Density-matrix bounds for vinylsilylene (H₂CCHSiH) as it twists about Si–C1, (6e, 6o)

The model geometry is planar Cs, with these bond lengths in Å: Si–C1 1.89; C1–C2 1.35; Si–H1 1.53; C1–H2 1.09; C2–H3 1.09; C2–H4 1.09. Angles: Si–C1–C2 118°, H2–C1–C2 118°, H3–C2–C1 121°, H4–C2–C1 123°, H1–Si–C1 96°. Dihedrals: Si–C1–C2–H3 0°, H1–Si–C1–C2 180°. From there the two halves turn rigidly about Si–C1, until the dihedral H1–Si–C1–C2 is θ = 0°, 30°, 60°, 90°, 120°, 150° and 180°. At each point H is the Coulomb Hamiltonian of 6 electrons in the 6 natural orbitals of a singlet CASSCF/cc-pVDZ solution, with 12 inner orbitals kept full. This finite model is defined by its integrals in double precision, and its lower bounds say nothing about the continuum.

Orbitals at 180° (main atomic weights):
1: σ(Si–C1); C1 2p 42%, Si 3p 24%, C1 2s 18%
2: on Si; Si 3s 54%, Si 3p 43%
3: π(C1–C2); C1 2p 49%, C2 2p 45%
4: mixed π; Si 3p 44%, C2 2p 37%
5: π*(Si–C1, C1–C2); Si 3p 39%, C1 2p 35%
6: σ*(Si–C1); Si 3p 47%, C1 2p 21%

E(θ) is H's lowest singlet eigenvalue, in millihartree (mEh) from −366.915 hartree. The correlation energy will mean its depth below the restricted Hartree–Fock solution of H that is reached from Φ, the closed-shell determinant of these orbitals with most weight in that state. How do the lower bounds hold up along this path, and do MP2 or coupled cluster fall below them?

Energy bounds are rounded outwards (lower ones down, upper ones up), and MP2, CCSD and CCSD(T) energies towards E. The bounds' gaps, and the percentages that follow, come from the printed numbers.

⟨H⟩ is linear in the one- and two-electron density matrices (the moments), so its minimum under conditions that every state obeys is a lower bound, here certified in interval arithmetic. The minimizing moments are called the optimum. With annihilators a, occupations n = a†a and their total N, ⟨B†B⟩ ≥ 0 for any linear combination B of monomials aa (D), a†a† (Q) or a†a (G). For aaa (T1) or a†aa (T2), the three-electron terms cancel in ⟨B†B + BB†⟩ ≥ 0. The moments are spin-invariant, and obey the sum rules ⟨X(N − 6)⟩ = ⟨XS_z⟩ = 0 for X = 1 or a†a.

Full CI gives the trial state Ψ, which is numerically exact, so the gaps below are the lower bounds' own slack.
θ | natural occupations | weight of Φ | correlation energy | E ≤
0° | 1.98 1.92 1.91 0.09 0.07 0.02 | 0.91 | 65.7 | −63.059
30° | 1.98 1.92 1.91 0.10 0.07 0.02 | 0.91 | 66.5 | −60.515
60° | 1.98 1.92 1.90 0.10 0.08 0.02 | 0.90 | 67.8 | −55.951
90° | 1.98 1.92 1.90 0.09 0.08 0.02 | 0.91 | 67.9 | −55.329
120° | 1.98 1.92 1.91 0.09 0.08 0.02 | 0.91 | 66.9 | −59.559
150° | 1.98 1.92 1.91 0.09 0.07 0.02 | 0.91 | 65.8 | −64.024
180° | 1.98 1.92 1.92 0.09 0.07 0.02 | 0.91 | 65.3 | −65.658

Lower bounds, with each gap as a share of the correlation energy:
θ | DQ | DQG | DQG+T1 | DQG+T1+T2
0° | −279 (329%) | −69.79 (10%) | −64.281 (1.9%) | −63.203 (0.22%)
30° | −276 (324%) | −66.87 (9.6%) | −61.647 (1.7%) | −60.652 (0.21%)
60° | −272 (319%) | −61.03 (7.5%) | −56.844 (1.3%) | −56.058 (0.16%)
90° | −273 (321%) | −59.08 (5.5%) | −56.047 (1.1%) | −55.398 (0.10%)
120° | −272 (318%) | −64.64 (7.6%) | −60.437 (1.3%) | −59.659 (0.15%)
150° | −268 (310%) | −70.63 (10%) | −65.146 (1.7%) | −64.155 (0.20%)
180° | −264.1 (304%) | −72.75 (11%) | −66.877 (1.9%) | −65.798 (0.21%)
mean seconds | 0.1 | 0.2 | 0.5 | 2.6

Next is the DQG optimum, uncertified. An eigenvalue is the least value of a condition's mean square over B with coefficients of norm 1 (– if above −10⁻⁵).
θ | DQG gap | largest difference from Ψ's occupations | T1 eigenvalue | T2 eigenvalue | gap closed by T1
0° | 6.731 | 0.0070 | −0.0094 | −0.015 | 82%
30° | 6.355 | 0.0079 | −0.0087 | −0.013 | 82%
60° | 5.079 | 0.0080 | −0.0079 | −0.012 | 82%
90° | 3.751 | 0.0055 | −0.0045 | −0.0087 | 81%
120° | 5.081 | 0.0081 | −0.0078 | −0.012 | 83%
150° | 6.606 | 0.0082 | −0.0091 | −0.013 | 83%
180° | 7.092 | 0.0072 | −0.0098 | −0.016 | 83%

At 90°, Ψ has the leading weights |222000⟩ 0.905, |220200⟩ 0.026, |202020⟩ 0.018 (digits are occupations of that point's natural orbitals, in order). The DQG optimum violates T2, for example on orbitals 1 [σ(Si–C1)], 2 [π(Si–C1, C1–C2)], 5 [π*(C1–C2)] and 6 [σ*(Si–C1)]. Take B₁ = a†₂↓a₆↑a₁↑ and B₂ = a†₆↓a₆↑a₅↑ (braces are anticommutators).
rounded mean of | Ψ | DQG
{B₁†, B₁} = n₁↑(1−n₂↓)n₆↑ + (1−n₁↑)n₂↓(1−n₆↑) = n₂↓ − n₁↑n₂↓ + n₁↑n₆↑ − n₂↓n₆↑ | 0.0011 | 0.0001
{B₂†, B₂} = n₅↑n₆↑(1−n₆↓) + (1−n₅↑)(1−n₆↑)n₆↓ | 0.0008 | −0.0001
{B₁†, B₂} = [n₆↑ + (1−n₆↑)]a†₁↑a†₆↓a₅↑a₂↓ = a†₁↑a†₆↓a₅↑a₂↓ | −0.0005 | −0.0015
The last column's −0.0001 for B₂ is already impossible, and the cross term makes it worse. For B = B₁ + B₂, ⟨B†B + BB†⟩ = 0.0001 − 0.0001 − 2×0.0015 = −0.0030, against 0.0009 in Ψ. Alone, this 2×2 block, the better of two tried, gives E ≥ −58.98, closing 2.7% of the gap.

At 180°, where the DQG gap is largest in mEh, Ψ has the leading weights |222000⟩ 0.912, |202110⟩ 0.018, |220200⟩ 0.017. The DQG optimum violates T2, for example on orbitals 1 [σ(Si–C1)], 5 [π*(Si–C1, C1–C2)] and 6 [σ*(Si–C1)]. Take B₁ = a†₅↑a₆↑a₁↑ and B₂ = a†₅↓a₆↑a₁↓.
rounded mean of | Ψ | DQG
{B₁†, B₁} = n₁↑(1−n₅↑)n₆↑ + (1−n₁↑)n₅↑(1−n₆↑) = n₅↑ − n₁↑n₅↑ + n₁↑n₆↑ − n₅↑n₆↑ | 0.0021 | −0.0002
{B₂†, B₂} = n₁↓(1−n₅↓)n₆↑ + (1−n₁↓)n₅↓(1−n₆↑) | 0.0027 | −0.0003
{B₁†, B₂} = −[n₆↑ + (1−n₆↑)]a†₁↑a†₅↓a₅↑a₁↓ = −a†₁↑a†₅↓a₅↑a₁↓ | −0.0007 | −0.0028
The last column's −0.0003 for B₂ is already impossible, and the cross term makes it worse. For B = B₁ + B₂, ⟨B†B + BB†⟩ = −0.0002 − 0.0003 − 2×0.0028 = −0.0061, against 0.0034 in Ψ. Alone, this 2×2 block gives E ≥ −72.61, closing 2.0% of the gap.

That optimum also violates T1, for example on orbitals 1 [σ(Si–C1)], 2 [on Si] and 6 [σ*(Si–C1)]. For B = a₆↑a₂↑a₁↑, {B†, B} = n₁↑n₂↑n₆↑ + (1−n₁↑)(1−n₂↑)(1−n₆↑) = 1 − n₁↑ − n₂↑ − n₆↑ + n₁↑n₂↑ + n₁↑n₆↑ + n₂↑n₆↑ has the rounded mean 0.000 in Ψ, but −0.002 in that optimum. Alone, this inequality gives E ≥ −72.65, closing 1.4% of the gap.

MP2, CCSD (iterated from the CISD amplitudes) and CCSD(T) are floating-point values for the same H, on the restricted Hartree–Fock solution that Φ relaxes to.
θ | HOMO–LUMO gap (hartree) | MP2 | CCSD | CCSD(T)
0° | 0.46 | −36.6 | −62.58 | −62.862
30° | 0.46 | −33.4 | −60.08 | −60.334
60° | 0.46 | −27.9 | −55.62 | −55.803
90° | 0.47 | −27.2 | −55.05 | −55.196
120° | 0.47 | −32.2 | −59.24 | −59.414
150° | 0.47 | −37.5 | −63.59 | −63.843
180° | 0.47 | −39.6 | −65.15 | −65.460
All the values shown lie above the upper bounds, and so above E.

One point's lower bound and another's upper bound enclose E(90°) − E(180°), which the trial energies put at 10.329.
conditions | at least | at most | width over that
DQG | −59.08 − (−65.658) = 6.578 | −55.329 − (−72.75) = 17.421 | 105%
DQG+T1 | −56.047 − (−65.658) = 9.611 | −55.329 − (−66.877) = 11.548 | 19%
DQG+T1+T2 | −55.398 − (−65.658) = 10.26 | −55.329 − (−65.798) = 10.469 | 2.0%
DQG+T1 proves that 180° is the lowest of these points in this orbital space, whereas DQG cannot rule out 0°, 30° or 150°.